N-representability conditions along a potential curve: starting from one C–C σ bond and one C–H σ bond of piperidine

We compare three geometries.
A. Piperidine (C₅H₁₁N, SMILES C1CCNCC1, with its heavy atoms numbered from the left). Bond lengths in Å: C5–C6 1.53; C5–H15 1.09.
B. Piperidine, with its C5–H15 bond stretched from 1.09 to 2.00 Å. Bond lengths in Å: C5–C6 1.53.
C. Piperidine, with its C5–H15 bond stretched from 1.09 to 2.40 Å. Bond lengths in Å: C5–C6 1.53.

We keep 4 electrons in 4 localized RHF/6-31G orbitals, and freeze the other 44. Filled in the mean field: 1 = σ(C5–C6), 2 = σ(C5–H15). Empty: 3 = σ*(C5–H15), 4 = σ*(C5–C6).

H = Σ h_pq E_pq + ½ Σ (pq|rs)(E_pq E_rs − δ_qr E_ps), where E_pq = a_p†a_q + b_p†b_q, and a and b annihilate up and down electrons. Our bounds are for this finite model, defined by these rounded integrals, with h_pq = h_qp, (pq|rs) = (qp|rs) = (rs|pq) and all others zero. Repulsion integrals under 15 were replaced by their mean field. All energies are in millihartree. H leaves out the nuclear repulsion and the frozen electrons' energy, which change with the geometry, so only the gaps can be compared between geometries. Each integral is given at A/B/C.
h11 = −2181/−2064/−2020, h22 = −2135/−1462/−1307, h33 = −1269/−1327/−1285, h44 = −1268/−1128/−1087, h12 = −150/−64/−40, h13 = −55/−45/−36, h14 = −176/−131/−117, h23 = −174/−194/−193, h24 = −59/−46/−53, h34 = −6/−84/−95
(11|11) = 686/691/690, (11|22) = 404/320/292, (11|33) = 412/387/387, (11|44) = 621/624/623, (22|22) = 686/463/420, (22|33) = 635/457/408, (22|44) = 410/312/283, (33|33) = 635/503/469, (33|44) = 421/382/377, (44|44) = 612/613/612
(12|12) = 17/15/15, (13|13) = 19/23/24, (14|14) = 152/152/152, (23|23) = 159/156/153, (24|24) = 20/0/0, (34|34) = 22/23/24
(11|12) = 18/0/0, (11|14) = 0/15/19, (11|23) = 95/118/124, (11|24) = 30/31/36, (22|12) = 23/22/19, (22|13) = 27/23/18, (22|14) = 96/58/49, (22|23) = 0/−25/−38, (22|34) = 0/15/17, (33|12) = 15/19/16, (33|13) = 19/16/0, (33|14) = 103/89/87, (33|23) = 0/28/42, (44|23) = 101/116/118, (44|24) = 22/27/33
(12|13) = 15/17/17, (12|14) = 0/17/19, (12|24) = 16/0/0, (12|34) = 15/0/0, (13|34) = 19/20/21, (14|23) = 43/44/44, (23|24) = 0/0/18, (23|34) = 0/0/−16, (24|34) = 18/0/0

We want one set of conditions that bounds the energy E of the lowest singlet well at all three geometries. Which are needed where? The variational 2-RDM (two-electron reduced density matrix) lower bound, or bootstrap, is a semidefinite program. Its unknowns are the one- and two-body moments (expectation values), and it minimizes ⟨H⟩ under conditions that the true state meets. The moments that it finds, the minimizer, need not be those of any state. They can be taken real, and averaged over spin rotations. We start with the sum rules ⟨N⟩ = 4, ⟨E_pq N⟩ = 4⟨E_pq⟩ and ⟨S²⟩ = 0, and with ⟨O†O⟩ ≥ 0 for every O that removes two electrons (the P condition), adds two (Q) or moves one (G). At each step we try further conditions, going on to larger ones, up to a limit, if none gains much. We shortlist them by their results, and from that list keep the cheapest that lowers the largest gap at least three quarters as much as the best.

For orbital 1, say, α1 = a1†a1, β1 = b1†b1, α1′ = 1 − α1, n1 = E11, m1 = 2 − n1, S1 is its spin, and z1, s1 and d1 project on zero, single and double occupation. Numbers are computed in floating point unless they are called proved. Proved bounds are rounded outwards. Unproved energies and gains can be off by 1 in their last digit, as we round them so that they add up. Working uses the printed numbers, an expectation value given without working uses the unrounded moments, and a 0 may be a small number rounded.

The upper bounds come from trial states. Their main configurations are given as the number of electrons in each orbital, with their weights rounded down.
At A, the lowest singlet eigenvector is at −5708.815, with 2200 98.3%, 2020 0.81%, 0202 0.70%, 1111 0.13%.
At B, the lowest singlet eigenvector is at −4705.619, with 2200 92.3%, 2020 6.4%, 0202 0.62%, 2110 0.19%, 1111 0.15%, 2011 0.08%.
At C, the lowest singlet eigenvector is at −4475.413, with 2200 88.0%, 2020 9.8%, 2110 0.80%, 0202 0.60%, 2011 0.44%, 1111 0.14%.

Step 1. P, Q and G leave gaps of 0.624, 0.845 and 1.041.

We look at A. We show a few of the moments, rounded, in units of 10⁻⁴. We mostly pick ones that differ a lot from the trial state's, or that a test below depends on.
moment | meaning | trial state | minimizer
m1m2 | holes in σ(C5–C6) times holes in σ(C5–H15) | 18 | 40
m1n3 | holes in σ(C5–C6) times electrons in σ*(C5–H15) | 20 | 41
m2n4 | holes in σ(C5–H15) times electrons in σ*(C5–C6) | 21 | 42
n3n4 | electrons in σ*(C5–H15) times electrons in σ*(C5–C6) | 16 | 40
E21² | a pair from σ(C5–C6) to σ(C5–H15) | 27 | 64
E31² | a pair from σ(C5–C6) to σ*(C5–H15) | −143 | −357
E42² | a pair from σ(C5–H15) to σ*(C5–C6) | −165 | −372
Against the trial state, the minimizer changes the terms of H that move no electrons by +0.68. Among the others, it saves most on moving a pair from σ(C5–H15) to σ*(C5–C6) (−0.41), then a pair from σ(C5–C6) to σ*(C5–H15) (−0.41), then two electrons from σ(C5–C6) and σ(C5–H15) to σ*(C5–H15) and σ*(C5–C6) (−0.27).

To find the numbered tests, we scan thousands of simple inequalities at the minimizer, and pick a few that it breaks, favouring short ones with a large estimated gain.

Erdahl's T2 condition is ⟨O†O + OO†⟩ ≥ 0 for any sum O of products of a creator followed by two annihilators. The three-body terms cancel.
(1) This tests the amplitude for moving a pair from σ(C5–C6) to σ(C5–H15) with the T2 operators u = b1†a2a3, v = b1†a1a4 and w = b2†a1a3, writing (u,v) for ⟨u†v + vu†⟩.
(u,u) = ⟨β1′α2α3 + β1α2′α3′⟩ = ⟨½ m2 − ¼ m1m2 + ¼ m1n3 − ¼ m2n3 + ⅓ S1·S2 + ⅓ S1·S3 + ⅓ S2·S3⟩ = ½(186) − ¼(40) + ¼(41) − ¼(358) + ⅓(−5) + ⅓(4) + ⅓(−8) = 0.75
(v,v) = ⟨α1β1′α4 + α1′β1α4′⟩ = ⟨½ m1 − z1 + ⅔ S1·S4⟩ = ½(163) − 75 + ⅔(−8) ≈ 1.2
(w,w) = ⟨α1β2′α3 + α1′β2α3′⟩ = ⟨½ m1 − ¼ m1m2 − ¼ m1n3 + ¼ m2n3 + ⅓ S1·S2 + ⅓ S1·S3 + ⅓ S2·S3⟩ = ½(163) − ¼(40) − ¼(41) + ¼(358) + ⅓(−5) + ⅓(4) + ⅓(−8) ≈ 148
(u,v) = ⟨a1†a4†a3a2⟩ = ⟨⅙ E12E43 − ⅙ E42E13⟩ = ⅙(−12) − ⅙(−10) ≈ −0.3
(u,w) = ⟨−a2†b2†b1a1⟩ = ⟨−½ E21²⟩ = −½(64) = −32
(v,w) = ⟨−a4†b2†b1a3⟩ = ⟨−⅓ E21E43 − ⅙ E41E23⟩ = −⅓(−102) − ⅙(134) ≈ 11.7
For O = 6u − 3v + w, (O,O) = 36(0.75) + 9(1.2) + 148 − 36(−0.3) + 12(−32) − 6(11.7) ≈ −258, which is impossible. The trial state gives 36.

We look at B.
moment | meaning | trial state | minimizer
z1 | σ(C5–C6) empty | 69 | 75
m1m2 | holes in σ(C5–C6) times holes in σ(C5–H15) | 39 | 199
n3n4 | electrons in σ*(C5–H15) times electrons in σ*(C5–C6) | 47 | 207
E31E12 | electrons from σ(C5–C6) to σ*(C5–H15) and from σ(C5–H15) to σ(C5–C6) | 2 | −31
E41E32 | electrons from σ(C5–C6) to σ*(C5–C6) and from σ(C5–H15) to σ*(C5–H15) | −760 | −880
Against the trial state, the minimizer changes the terms of H that move no electrons by +1.07. Among the others, it saves most on moving two electrons from σ(C5–C6) and σ(C5–H15) to σ*(C5–H15) and σ*(C5–C6) (−1.06), then a pair from σ(C5–C6) to σ*(C5–H15) (−0.65).
With K = n3 + n4 electrons excited, ⟨K(K − 1)⟩/⟨K⟩ would be 1 for double excitations alone. It is 1.02 in the trial state and 1.23 in the minimizer, whose excitations come in larger bunches.

(2) This tests the amplitude for moving two electrons from σ(C5–C6) and σ*(C5–H15) to σ(C5–H15) and σ*(C5–C6) with the T2 operators u = b1†a1a2, v = b1†a1a3 and w = b4†a1a3.
(u,u) = ⟨α1β1′α2 + α1′β1α2′⟩ = ⟨½ m1 − z1 + ⅔ S1·S2⟩ = ½(168) − 75 + ⅔(−3) = 7
(v,v) = ⟨α1β1′α3 + α1′β1α3′⟩ = ⟨½ m1 − z1 + ⅔ S1·S3⟩ = ½(168) − 75 + ⅔(3) = 11
(w,w) = ⟨α1α3β4′ + α1′α3′β4⟩ = ⟨½ n3 − ¼ m1n3 + ¼ m1n4 − ¼ n3n4 + ⅓ S1·S3 + ⅓ S1·S4 + ⅓ S3·S4⟩ = ½(1362) − ¼(202) + ¼(314) − ¼(207) + ⅓(3) + ⅓(−12) + ⅓(−9) ≈ 651
(u,v) = ⟨−a3†a2α1′ + a3†a2β1′⟩ = ⟨⅙ E32m1 − ⅓ E31E12⟩ = ⅙(−6) − ⅓(−31) ≈ 9.3
(u,w) = ⟨−a2†b4†b1a3⟩ = ⟨−⅙ E21E43 − ⅓ E41E23⟩ = −⅙(−126) − ⅓(298) ≈ −78
(v,w) = ⟨b4†b1α1′ − b4†b1α3⟩ = ⟨½ E41m1 − ⅓ E41n3 − ⅙ E31E43⟩ = ½(12) − ⅓(−99) − ⅙(38) ≈ 33
For O = 7u − 5v + w, (O,O) = 49(7) + 25(11) + 651 − 70(9.3) + 14(−78) − 10(33) = −804, which is impossible. The trial state gives 180.

We look at C.
moment | meaning | trial state | minimizer
m1m2 | holes in σ(C5–C6) times holes in σ(C5–H15) | 53 | 160
m1n3 | holes in σ(C5–C6) times electrons in σ*(C5–H15) | 58 | 162
n3n4 | electrons in σ*(C5–H15) times electrons in σ*(C5–C6) | 98 | 207
E31E12 | electrons from σ(C5–C6) to σ*(C5–H15) and from σ(C5–H15) to σ(C5–C6) | 5 | −38
E41E32 | electrons from σ(C5–C6) to σ*(C5–C6) and from σ(C5–H15) to σ*(C5–H15) | −712 | −867
Against the trial state, the minimizer changes the terms of H that move no electrons by +1.07. Among the others, it saves most on moving two electrons from σ(C5–C6) and σ(C5–H15) to σ*(C5–H15) and σ*(C5–C6) (−1.36), then a pair from σ(C5–C6) to σ*(C5–H15) (−0.71).

(3) An odd number of electrons in σ(C5–C6), σ*(C5–H15) and σ*(C5–C6) leaves a net spin. With Y = m1 + n3 − n4 − 1 and T = S1 + S3 + S4, Y + 2Tz is odd, so its square is at least 1, and averaging over rotations gives 3Y² + 4T² ≥ 3.
⟨Y²⟩ = ⟨1 − m1 − n3 + 3 n4 + 2 z1 + 2 d3 + 2 d4 + 2 m1n3 − 2 m1n4 − 2 n3n4⟩ = 10000 − 174 − 2139 + 3(216) + 2(77) + 2(1002) + 2(74) + 2(162) − 2(326) − 2(207) = 9899
⟨T²⟩ = ⟨¾ s1 + ¾ s3 + ¾ s4 + 2 S1·S3 + 2 S1·S4 + 2 S3·S4⟩ = ¾(20) + ¾(136) + ¾(67) + 2(3) + 2(−14) + 2(−39) ≈ 67
⟨3Y² + 4T² − 3⟩ = 3(9899) + 4(67) − 30000 = −35, which is impossible. The trial state gives 41. Mixing in 35/76 ≈ 46% of the trial state would repair it, so alone it can close at most that much of the gap.

(4) This tests the amplitude for moving an electron from σ(C5–H15) to σ*(C5–H15) with the T2 operators u = b2†a2a3 and v = b1†a1a2.
(u,u) = ⟨α2β2′α3 + α2′β2α3′⟩ = ⟨½ m2 − z2 + ⅔ S2·S3⟩ = ½(2181) − 1046 + ⅔(−66) = 0.5
(v,v) = ⟨α1β1′α2 + α1′β1α2′⟩ = ⟨½ m1 − z1 + ⅔ S1·S2⟩ = ½(174) − 77 + ⅔(−4) ≈ 7.3
(u,v) = ⟨a3†b1†b2a1⟩ = ⟨−⅙ E32m1 + ⅓ E31E12⟩ = −⅙(0) + ⅓(−38) ≈ −12.7
For O = 3u + 2v, (O,O) = 9(0.5) + 4(7.3) + 12(−12.7) ≈ −119, which is impossible. The trial state gives 45.

T1 is like T2, but for products of three annihilators. Three sets in braces give the orbitals for each of O's three factors. Doublet or quartet limits O to that spin. We can ask that a few orbitals have a positive reduced density matrix, with only the electron numbers and spins that the other orbitals can complete. Its higher moments are new unknowns, shared with any other condition on those orbitals.
A condition's cost is its number of Lagrange multipliers: one for an equation or inequality, and r(r + 1)/2 for each spin block with r rows, which makes 424 for P, Q and G. Its gain is the rise in the bound when we add it and solve again.
To search for good orbitals for a type of condition, we estimate the gains of many choices at one geometry, solve with up to three of the most promising, and list the best at that geometry. Other candidates may just take the orbitals of a numbered test. In all we solve with 18 conditions, and list 11.
condition | cost | gain at A | gain at B | gain at C | largest gap
(1) alone | 1 | 0.302 | 0.000 | 0.000 | 1.041
(3) alone | 1 | 0.000 | 0.000 | 0.030 | 1.011
(4) with any coefficients | 3 | 0.008 | 0.020 | 0.068 | 0.973
(2) with any coefficients | 6 | 0.018 | 0.062 | 0.087 | 0.954
(3) for every choice of orbitals | 12 | 0.000 | 0.000 | 0.036 | 1.005
density matrix of {2,4} | 15 | 0.004 | 0.003 | 0.001 | 1.040
density matrix of {2,3} | 15 | 0.000 | 0.000 | 0.057 | 0.984
doublet T1 on {1,4}{2,4}{2,4} | 21 | 0.099 | 0.150 | 0.177 | 0.864
(4) for every choice of orbitals | 24 | 0.011 | 0.019 | 0.059 | 0.982
T1 on {1}{1,3}{1,2,4} | 31 | 0.088 | 0.054 | 0.027 | 1.014
T1 on {2}{2,3}{1,2,4} | 31 | 0.270 | 0.263 | 0.176 | 0.865
We keep doublet T1 on {1,4}{2,4}{2,4}, and the gaps become 0.525, 0.695 and 0.864.

Step 2. The largest gap is at C.
moment | meaning | trial state | minimizer
z2 | σ(C5–H15) empty | 1039 | 1044
m1m2 | holes in σ(C5–C6) times holes in σ(C5–H15) | 53 | 162
m1n3 | holes in σ(C5–C6) times electrons in σ*(C5–H15) | 58 | 167
E31E12 | electrons from σ(C5–C6) to σ*(C5–H15) and from σ(C5–H15) to σ(C5–C6) | 5 | −39
E41E32 | electrons from σ(C5–C6) to σ*(C5–C6) and from σ(C5–H15) to σ*(C5–H15) | −712 | −853

(5) This tests the amplitude for moving an electron from σ(C5–H15) to σ*(C5–H15) with the T2 operators u = b2†a2a3, v = b1†a1a2 and w = b3†a1a3.
(u,u) = ⟨α2β2′α3 + α2′β2α3′⟩ = ⟨½ m2 − z2 + ⅔ S2·S3⟩ = ½(2180) − 1044 + ⅔(−66) = 2
(v,v) = ⟨α1β1′α2 + α1′β1α2′⟩ = ⟨½ m1 − z1 + ⅔ S1·S2⟩ = ½(175) − 75 + ⅔(−5) ≈ 9.2
(w,w) = ⟨α1α3β3′ + α1′α3′β3⟩ = ⟨½ n3 − d3 + ⅔ S1·S3⟩ = ½(2142) − 1004 + ⅔(2) ≈ 68
(u,v) = ⟨a3†b1†b2a1⟩ = ⟨−⅙ E32m1 + ⅓ E31E12⟩ = −⅙(4) + ⅓(−39) ≈ −13.7
(u,w) = ⟨−a2†b3†b2a1⟩ = ⟨⅙ E31m2 − ⅓ E32E21⟩ = ⅙(44) − ⅓(5) ≈ 5.7
(v,w) = ⟨−a2†b3†b1a3⟩ = ⟨−⅙ E21n3 − ⅓ E31E23⟩ = −⅙(21) − ⅓(−40) ≈ 9.8
For O = 4u + 3v − w, (O,O) = 16(2) + 9(9.2) + 68 + 24(−13.7) − 8(5.7) − 6(9.8) ≈ −250, which is impossible. The trial state gives 107. So alone it can close at most 250/357 ≈ 70% of the gap.

Braces limit O to some orbitals.
We solve with 21 conditions, and list 9.
condition | cost | gain at A | gain at B | gain at C | largest gap
(5) alone | 1 | 0.000 | 0.021 | 0.056 | 0.808
T1 on {2}{3}{3,4} | 7 | 0.008 | 0.000 | 0.005 | 0.859
doublet T2 on {1}†{1}{2,3} | 10 | 0.000 | 0.012 | 0.034 | 0.830
T1 on {1}{3,4}{3,4} | 11 | 0.122 | 0.004 | 0.007 | 0.857
density matrix of {1,2} | 15 | 0.000 | 0.000 | 0.000 | 0.864
T1 on {1,2,3} | 37 | 0.240 | 0.111 | 0.161 | 0.703
doublet T2 on {1,2,3,4}†{2}{2,3} | 78 | 0.038 | 0.139 | 0.134 | 0.730
T1 on {1,2}{1,3}{2,4} | 88 | 0.109 | 0.175 | 0.289 | 0.575
T2 on {1,2,3,4}†{2}{2,3} | 88 | 0.051 | 0.143 | 0.138 | 0.726
We keep T1 on {1,2}{1,3}{2,4}, and the gaps become 0.416, 0.520 and 0.575.

Step 3. The largest gap is at C.
moment | meaning | trial state | minimizer
m1m2 | holes in σ(C5–C6) times holes in σ(C5–H15) | 53 | 195
m1n3 | holes in σ(C5–C6) times electrons in σ*(C5–H15) | 58 | 199
m1n4 | holes in σ(C5–C6) times electrons in σ*(C5–C6) | 295 | 310
n3n4 | electrons in σ*(C5–H15) times electrons in σ*(C5–C6) | 98 | 239
E41E32 | electrons from σ(C5–C6) to σ*(C5–C6) and from σ(C5–H15) to σ*(C5–H15) | −712 | −818

(6) This tests the amplitude for moving two electrons from σ(C5–H15) and σ*(C5–H15) to σ(C5–C6) and σ*(C5–C6) with the T2 operators u = b3†a1a4, v = b1†a1a2 and w = b4†a1a4.
(u,u) = ⟨α1β3′α4 + α1′β3α4′⟩ = ⟨½ n4 + ¼ m1n3 − ¼ m1n4 − ¼ n3n4 + ⅓ S1·S3 + ⅓ S1·S4 + ⅓ S3·S4⟩ = ½(211) + ¼(199) − ¼(310) − ¼(239) + ⅓(−1) + ⅓(−15) + ⅓(−34) ≈ 1.3
(v,v) = ⟨α1β1′α2 + α1′β1α2′⟩ = ⟨½ m1 − z1 + ⅔ S1·S2⟩ = ½(169) − 73 + ⅔(−1) ≈ 10.8
(w,w) = ⟨α1α4β4′ + α1′α4′β4⟩ = ⟨½ n4 − d4 + ⅔ S1·S4⟩ = ½(211) − 71 + ⅔(−15) = 24.5
(u,v) = ⟨−a4†b1†b3a2⟩ = ⟨−⅙ E12E43 − ⅓ E42E13⟩ = −⅙(−2) − ⅓(−11) = 4
(u,w) = ⟨b4†b3α1′ − b4†b3α4⟩ = ⟨−½ E43n4 + ⅓ E43m1 − ⅙ E41E13⟩ = −½(3) + ⅓(18) − ⅙(8) ≈ 3.2
(v,w) = ⟨−a2†b4†b1a4⟩ = ⟨−⅙ E21n4 − ⅓ E41E24⟩ = −⅙(−23) − ⅓(39) ≈ −9.2
For O = 4u − 2v − w, (O,O) = 16(1.3) + 4(10.8) + 24.5 − 16(4) − 8(3.2) + 4(−9.2) ≈ −38, which is impossible. The trial state gives 24. So alone it can close at most 38/62 ≈ 61% of the gap.

We solve with 15 conditions, and list 7.
condition | cost | gain at A | gain at B | gain at C | largest gap
(6) alone | 1 | 0.000 | 0.000 | 0.013 | 0.562
(6) with any coefficients | 6 | 0.000 | 0.000 | 0.013 | 0.562
T2 on {4}†{2,3}{2,3} | 11 | 0.000 | 0.000 | 0.002 | 0.573
density matrix of {1,2} | 15 | 0.000 | 0.000 | 0.000 | 0.575
doublet T2 on {3,4}†{2}{3,4} | 36 | 0.133 | 0.000 | 0.000 | 0.575
doublet T1 on {2}{1,2,3}{1,3,4} | 66 | 0.193 | 0.151 | 0.259 | 0.369
T1 on {3}{1,2,4}{1,3,4} | 72 | 0.211 | 0.114 | 0.254 | 0.406
We keep doublet T1 on {2}{1,2,3}{1,3,4}, and the gaps become 0.223, 0.369 and 0.316.

Step 4. The largest gap is at B.
moment | meaning | trial state | minimizer
m1m2 | holes in σ(C5–C6) times holes in σ(C5–H15) | 39 | 121
m1n3 | holes in σ(C5–C6) times electrons in σ*(C5–H15) | 44 | 125
n3n4 | electrons in σ*(C5–H15) times electrons in σ*(C5–C6) | 47 | 127
E31² | a pair from σ(C5–C6) to σ*(C5–H15) | −180 | −244
E41E32 | electrons from σ(C5–C6) to σ*(C5–C6) and from σ(C5–H15) to σ*(C5–H15) | −760 | −824

We solve with 12 conditions, and list 4.
condition | cost | gain at A | gain at B | gain at C | largest gap
doublet T1 on {4}{1,2}{1,2,3,4} | 55 | 0.153 | 0.037 | 0.092 | 0.332
T1 on {2,3}{2,3}{1,3,4} | 58 | 0.056 | 0.149 | 0.087 | 0.229
doublet T1 on {4}{1,2,3}{1,2,3,4} | 78 | 0.165 | 0.069 | 0.107 | 0.300
density matrix of {1,2,4} | 78 | 0.127 | 0.122 | 0.120 | 0.247
We keep T1 on {2,3}{2,3}{1,3,4}, and the gaps become 0.167, 0.220 and 0.229.

Step 5. The largest gap is at C. The unit is now 10⁻⁵.
moment | meaning | trial state | minimizer
m1m2 | holes in σ(C5–C6) times holes in σ(C5–H15) | 534 | 747
m1n3 | holes in σ(C5–C6) times electrons in σ*(C5–H15) | 577 | 790
n3n4 | electrons in σ*(C5–H15) times electrons in σ*(C5–C6) | 978 | 1187
E42² | a pair from σ(C5–H15) to σ*(C5–C6) | −135 | 798
E41E32 | electrons from σ(C5–C6) to σ*(C5–C6) and from σ(C5–H15) to σ*(C5–H15) | −7123 | −7455

(7) This tests the amplitude for moving a pair from σ(C5–H15) to σ*(C5–H15) with the T2 operators u = b4†a2a3, v = b3†a2a4 and w = b2†a3a4.
(u,u) = ⟨α2α3β4′ + α2′α3′β4⟩ = ⟨½ n3 − ¼ m2n3 + ¼ m2n4 − ¼ n3n4 + ⅓ S2·S3 + ⅓ S2·S4 + ⅓ S3·S4⟩ = 6
(v,v) = ⟨α2β3′α4 + α2′β3α4′⟩ = ⟨½ n4 + ¼ m2n3 − ¼ m2n4 − ¼ n3n4 + ⅓ S2·S3 + ⅓ S2·S4 + ⅓ S3·S4⟩ = 10399
(w,w) = ⟨β2′α3α4 + β2α3′α4′⟩ = ⟨1 − ½ m2 − ½ n3 − ½ n4 + ¼ m2n3 + ¼ m2n4 + ¼ n3n4 + ⅓ S2·S3 + ⅓ S2·S4 + ⅓ S3·S4⟩ = 88177
(u,v) = ⟨−a4†b4†b3a3⟩ = ⟨−½ E43²⟩ = 50
(u,w) = ⟨a4†b4†b2a2⟩ = ⟨½ E42²⟩ = 399
(v,w) = ⟨−a3†b3†b2a2⟩ = ⟨−½ E32²⟩ = 29685
For O = 17u + 3v − w, (O,O) = 289(6) + 9(10399) + 88177 + 102(50) − 34(399) − 6(29685) = −3074, which is impossible. The trial state gives 695.

We solve with 12 conditions, and list 6.
condition | cost | gain at A | gain at B | gain at C | largest gap
(7) for every choice of orbitals | 24 | 0.000 | 0.001 | 0.011 | 0.219
T2 on {4}†{1,2}{3,4} | 46 | 0.039 | 0.000 | 0.000 | 0.229
doublet T1 on {1,2}{1,4}{3,4} | 78 | 0.045 | 0.028 | 0.063 | 0.192
density matrix of {1,2,4} | 78 | 0.104 | 0.079 | 0.091 | 0.141
T1 on {3}{1,2,4}{1,2,3,4} | 84 | 0.091 | 0.064 | 0.056 | 0.173
T1 on {1,2}{1,4}{3,4} | 88 | 0.045 | 0.028 | 0.063 | 0.192
We keep the density matrix of {1,2,4}, and the gaps become 0.063, 0.141 and 0.138.

Step 6. The largest gap is at B.
moment | meaning | trial state | minimizer
m1m2 | holes in σ(C5–C6) times holes in σ(C5–H15) | 395 | 349
n3n4 | electrons in σ*(C5–H15) times electrons in σ*(C5–C6) | 470 | 419
S1·S3 | spin correlation of σ(C5–C6) and σ*(C5–H15) | −8 | −17
E41 | an electron from σ(C5–C6) to σ*(C5–C6) | −1296 | −1321
E41E32 | electrons from σ(C5–C6) to σ*(C5–C6) and from σ(C5–H15) to σ*(C5–H15) | −7595 | −7942

We solve with 9 conditions, and list 5.
condition | cost | gain at A | gain at B | gain at C | largest gap
density matrix of {2,3,4} | 78 | 0.005 | 0.015 | 0.029 | 0.126
density matrix of {1,3,4} | 78 | 0.004 | 0.021 | 0.041 | 0.120
doublet T1 on {1,2}{1,4}{3,4} | 78 | 0.012 | 0.012 | 0.039 | 0.129
T1 on {1,3}{1,4}{2,3} | 88 | 0.012 | 0.035 | 0.056 | 0.106
all of T1 | 220 | 0.027 | 0.082 | 0.085 | 0.059
We keep all of T1, and the gaps become 0.036, 0.059 and 0.053.

T2′ extends T2 by letting each of its two squares add its own single annihilators, on any of the same orbitals, to O.
The non-parallelity error, the largest gap less the smallest, has gone from 0.417 to 0.023. For comparison, P, Q and G would leave 0.038, 0.060 and 0.057 with all of T1 at a cost of 220, or 0.000, 0.000 and 0.000 with all of T2′ at a cost of 2928.

For the conditions that we kept, the Lagrange multipliers write H as a constant plus terms with nonnegative expectation values (a sum-of-squares certificate, too long to print). Rounding them and the trial states, checking in exact arithmetic and rounding the result outwards proves −5708.852 ≤ E(A) ≤ −5708.815, −4705.678 ≤ E(B) ≤ −4705.618 and −4475.466 ≤ E(C) ≤ −4475.412.
Evaluating the certificate in the trial state shows where the remaining gap at B is, rounded so as to add up: 0.001 in P, 0.002 in Q, 0.050 in G and 0.006 in all of T1. The other conditions have under 0.001 each.